A one-dimensional cluster A₂BC with contact forces

The real line holds two bosons A of mass 4, one particle B of mass 4 and one particle C of mass 1. H = Σpᵢ²/2mᵢ + Σgᵢⱼδ(xᵢ − xⱼ) over six pairs (ħ = 1), where g(AA) = 2, g(AB) = −2, g(AC) = −1 and g(BC) = −1. Is A₂BC stable, and where is the bottom E of its spectrum?

Decimal bounds, including those on the margin of stability, are rounded outwards (lower ones down, upper ones up). Percentages come from the printed bounds.

A pair of reduced mass μ has the cusp exp(−κ|x|), with κ = −μg: κ(AA) = −2 × 2 = −4, κ(AB) = 2 × 2 = 4, κ(AC) = 1 × 4/5 = 4/5 and κ(BC) = 1 × 4/5 = 4/5. So AB is bound at −½ × 4 × 2 = −4, AC is bound at −½ × 4/5 × 1 = −2/5 and BC is bound at −½ × 4/5 × 1 = −2/5.

Hall–Post: the internal kinetic energy is the sum of the pairs' relative ones with weights (mᵢ + mⱼ)/13, and each weight divides that pair's energy. Dropping the AA repulsion leaves E ≥ −2 × 4/(8/13) − 2 × (2/5)/(5/13) − (2/5)/(5/13) = −403/25 = −16.1200.

Barta: E is at least the least Hψ/ψ of any positive ψ. The product ψ of the six cusps cancels every δ, and decays in each gap at the rate a = Σκ of the pairs spanning it. With vᵢ = −∂ᵢ ln ψ/mᵢ, the six orderings up to reflection have
ordering | a | v | Hψ/ψ = −Σ½mv² | probability
AABC | 4/5, 48/5, 12/5 | −1/5, −11/5, 9/5, 12/5 | −2/25 − 242/25 − 162/25 − 72/25 = −478/25 | 11/302
AACB | 4/5, 48/5, 44/5 | −1/5, −11/5, 4/5, 11/5 | −2/25 − 242/25 − 8/25 − 242/25 = −494/25 | 3/302
ABAC | 4/5, 8/5, 12/5 | −1/5, −1/5, −1/5, 12/5 | −2/25 − 2/25 − 2/25 − 72/25 = −78/25 | 33/151
ABCA | 4/5, 8/5, 4/5 | −1/5, −1/5, 4/5, 1/5 | −2/25 − 2/25 − 8/25 − 2/25 = −14/25 | 99/151
ACAB | 4/5, 8/5, 44/5 | −1/5, −4/5, −9/5, 11/5 | −2/25 − 8/25 − 162/25 − 242/25 = −414/25 | 9/151
BAAC | 44/5, 8/5, 12/5 | −11/5, 9/5, −1/5, 12/5 | −242/25 − 162/25 − 2/25 − 72/25 = −478/25 | 3/151
The least value, in AACB, proves E ≥ −494/25 = −19.7600. The probabilities go as 1/Πa, and averaging gives E ≤ −2498/755 ≤ −3.3086.

The v need not be a gradient. Squaring ∂ᵢ + mᵢvᵢ proves E ≥ −max Σ½mv² whenever the separation speeds of two neighbours, before and after their exchange, add up to at least −2g: −4 for AA, 4 for AB, 2 for AC and 2 for BC. The optimum rounds to this, with v reversed and negated in mirror images.
ordering | v | Σ½mv²
AABC | 0, −1.61, 1.15, 1.82 | 9.4854
AACB | 0, −1.56, 0.18, 1.51 | 9.4436
ABAC | −1.41, −0.23, 1.01, 2.58 | 9.4504
ABCA | −1.6, −0.03, 0.97, 1.4 | 9.51225
ACAB | −0.95, −0.89, −0.63, 1.8 | 9.47485
BAAC | −1.41, 1.41, −0.39, 1.55 | 9.45785
In AABC, for instance, AA has 2 × (−1.61) = −3.22, AB has 2.76 + 1.24 = 4 with ABAC and BC has 0.67 + 1.33 = 2 with AACB. Hence E ≥ −9.51225.

For an upper bound, let the rate in a gap depend freely on the two groups that it separates: a = 3.4 for A–ABC, 7.6 for B–A₂C, 2.3 for C–A₂B, 8.5 for A₂–BC and 4 for AB–AC.
ordering | probability, rounded to sum to 1 | v | Σ½mv² | contacts Σga
AABC | 0.1548 | −0.85, −1.275, 1.55, 2.3 | 12.15 | 6.8 − 17 − 2.3 = −12.5
AACB | 0.0468 | −0.85, −1.275, 0.9, 1.9 | 12.32 | 6.8 − 8.5 − 7.6 = −9.3
ABAC | 0.3290 | −0.85, −0.15, 0.425, 2.3 | 4.496 | −6.8 − 8 − 2.3 = −17.1
ABCA | 0.2226 | −0.85, −0.15, 0.6, 0.85 | 3.115 | −6.8 − 4 − 3.4 = −14.2
ACAB | 0.0996 | −0.85, −0.6, −0.9, 1.9 | 10.47 | −3.4 − 4 − 15.2 = −22.6
BAAC | 0.1472 | −1.9, 0.9, 0.425, 2.3 | 11.85 | −15.2 + 8 − 2.3 = −9.5
The unrounded entries give E ≤ −7.3899, and sums of 3, 8 and 24 such functions, with identical particles told apart and then symmetrized, give −7.5031, −7.9035 and −7.9426 (0.69 s).

Against E ≤ −7.9426, relative gaps are 103% for Hall–Post, 149% for Barta and 19% for the unrounded v, whose bound is −9.4694 (9 ms). Dropping the AA repulsion lowers that to −11.524. Uncertified, the optimum's multipliers (and the trial state) give probability 0.237 (0.308) to ABAC, 0.244 (0.182) to AABC and 0.110 (0.179) to ABCA, the trial state's three likeliest orderings, while ⟨δ⟩ is under 0.01 (0.97) for AA, 3.61 (3.32) for AB, 1.44 (1.47) for AC and 1.61 (1.62) for BC.

The same bound on the fragments gives thresholds of at least −7.1112 for C + A₂B, at least −5.4866 for A + ABC, −22/5 for AB + AC, at least −0.9236 for B + A₂C and −2/5 for A₂ + BC. So A₂BC is stable, by at least 0.8314, or about 10% of |E|.